A quantum dot of ten unit cubes in two layers

Layer 1:
· A · ·
B C · ·
D E F G

Layer 2:
· · · ·
· · · ·
H I J ·

Layers are stacked along z, with x to the right and y up the page. Bound the lowest eigenvalue λ of the continuum −∇² in the union of A to J, with ψ = 0 on its surface. Then bound the probabilities of some well-occupied cubes.

Bounds, including those on probabilities, are rounded outwards (lower ones down, upper ones up). Gaps and the probabilities' ranges come from the printed bounds.

Enlarging the dot lowers λ, so the enclosing 4×3×2 box gives λ ≥ π²(1/16 + 1/9 + 1/4) ≥ 4.180. The ball of the same volume 10, with a radius just under 1.3366, lies lower too (Faber–Krahn), so λ ≥ π²/1.3366² ≥ 5.524. Along a wall-to-wall chord of length ℓ, the kinetic energy is at least π²/ℓ² per unit probability. Summed over the axis-parallel chords through a point, 1/ℓ² is 1/16 + 1/9 + 1/4 = 61/144 in E; 1/16 + 1/4 + 1/4 = 9/16 in D; 1/16 + 1/4 + 1 = 21/16 in F; 1/9 + 1/4 + 1 = 49/36 in C, H, I and J; 1/4 + 1/4 + 1 = 3/2 in B; 1/16 + 1 + 1 = 33/16 in G; and no less in A. So λ ≥ 61π²/144 ≥ 4.180.

A plane section, which costs at least its own lowest level (certified separately), can replace two of the chords. Each cube then pays for its section and for the chord normal to it.

normal | sections and their lower bounds | a cheapest cube | λ ≥
x | ACEI 9.35; BDH 9.58; FJ 12.33; G 19.73 | E: 9.35 + π²/16 | 9.96
y | DEFGHIJ 3.49; BC 12.33; A 19.73 | E: 3.49 + π²/9 | 4.58
z | ABCDEFG 4.47; HIJ 10.96 | D: 4.47 + π²/4 | 6.93

The inscribed 3×1×2 box DEFHIJ gives λ ≤ 49π²/36 ≤ 13.44. A better trial state mixes the normalized ground states of four boxes, each extended by zero: u₁ on DEFHIJ (3×1×2, level 13.44), u₂ on BCDE (2×2×1, level 14.81), u₃ on DEFG (4×1×1, level 20.36) and u₄ on ACE (1×3×1, level 20.84). Where they overlap, (∫uᵢuⱼ, ∫∇uᵢ·∇uⱼ) is (0.291, 1.77) for u₁u₂; (0.535, 6.92) for u₁u₃; (0.153, 0.718) for u₁u₄; (0.361, 4.66) for u₂u₃; (0.486, 6.54) for u₂u₄; (0.208, 2.40) for u₃u₄. These are rounded to the safe side, and ψ = 10u₁ + 7u₂ − u₃ + u₄ has ∫ψ² ≥ 185.434 and ∫|∇ψ|² ≤ 2256.17, so λ ≤ 12.17.

Hersch's method gives each shared face its own number p, and adds p∫ψ² over that face to the energy on one side and −p∫ψ² on the other, which changes nothing in total. Each cube then separates into intervals with these Robin coefficients at their ends (∞ at walls), and λ is at least the lowest cube's level. The table gives each interval's two coefficients and its ground state, with rounded constants and coordinates measured within the cube, and adds up the exact levels, each rounded down.

cube | x ends: ground state | y | z | level ≥
A | (∞, ∞): sin(πx) | (−3, ∞): sinh(2.98(1−y)) | (∞, ∞): sin(πz) | 9.86 − 8.91 + 9.86 = 10.81
B | (∞, −0.5): sin(1.17x) | (−1.2, ∞): sinh(0.790(1−y)) | (∞, ∞): sin(πz) | 1.35 − 0.63 + 9.86 = 10.58
C | (0.5, ∞): sin(1.84(1−x)) | (−1.6, 3): sinh(1.56(1−y) + 0.57) | (∞, ∞): sin(πz) | 3.37 − 2.42 + 9.86 = 10.81
D | (∞, −0.3): sin(1.35x) | (∞, 1.2): sin(2.09y) | (∞, 1.2): sin(2.09z) | 1.82 + 4.37 + 4.37 = 10.56
E | (0.3, 1.6): cos(1.18x − 0.25) | (∞, 1.6): sin(2.20y) | (∞, 1.2): sin(2.09z) | 1.39 + 4.83 + 4.37 = 10.59
F | (−1.6, 3): sinh(1.56(1−x) + 0.57) | (∞, ∞): sin(πy) | (∞, 0.5): sin(1.84z) | −2.42 + 9.86 + 3.37 = 10.81
G | (−3, ∞): sinh(2.98(1−x)) | (∞, ∞): sin(πy) | (∞, ∞): sin(πz) | −8.91 + 9.86 + 9.86 = 10.81
H | (∞, −0.4): sin(1.26x) | (∞, ∞): sin(πy) | (−1.2, ∞): sinh(0.790(1−z)) | 1.59 + 9.86 − 0.63 = 10.82
I | (0.4, 1.2): cos(1.14x − 0.34) | (∞, ∞): sin(πy) | (−1.2, ∞): sinh(0.790(1−z)) | 1.31 + 9.86 − 0.63 = 10.54
J | (−1.2, ∞): sinh(0.790(1−x)) | (∞, ∞): sin(πy) | (−0.5, ∞): sin(1.17(1−z)) | −0.63 + 9.86 + 1.35 = 10.58

Hence λ ≥ 10.54, set by I, which beats the planes' 9.96. Subdividing tightens this. Each row below uses the optimal p on its grid for the lower bound, and Rayleigh–Ritz with piecewise triquadratic functions for the upper one. Graded parts grow as 1:3:5 from both ends.

parts per side | numbers p | functions | lower | upper | gap/upper | time
1 | 12 | 25 | 10.64 | 11.69 | 9.0% | 10 ms
2 equal | 168 | 387 | 10.87 | 11.52 | 5.6% | 30 ms
4 equal | 1632 | 4039 | 11.13 | 11.43 | 2.6% | 0.3 s
4 graded | 1632 | 4039 | 11.20 | 11.42 | 1.9% | 0.3 s
6 graded | 5832 | 14795 | 11.29 | 11.40 | 0.96% | 2.0 s

Add a potential ±v where the ground state has probability P. As a trial state it gives λ(±v) ≤ λ ± vP, so with λ ≤ 11.40, Hersch's lower bounds on λ(+v) and λ(−v) confine P.

place | v | λ(+v) ≥ | λ(−v) ≥ | proved range of P | best trial state
E | 2 | 11.88 | 10.39 | 24.0% to 50.5% | 37.2%
D | 5 | 11.89 | 9.70 | 9.8% to 34.0% | 20.3%
I | 5 | 11.71 | 10.12 | 6.2% to 25.6% | 14.2%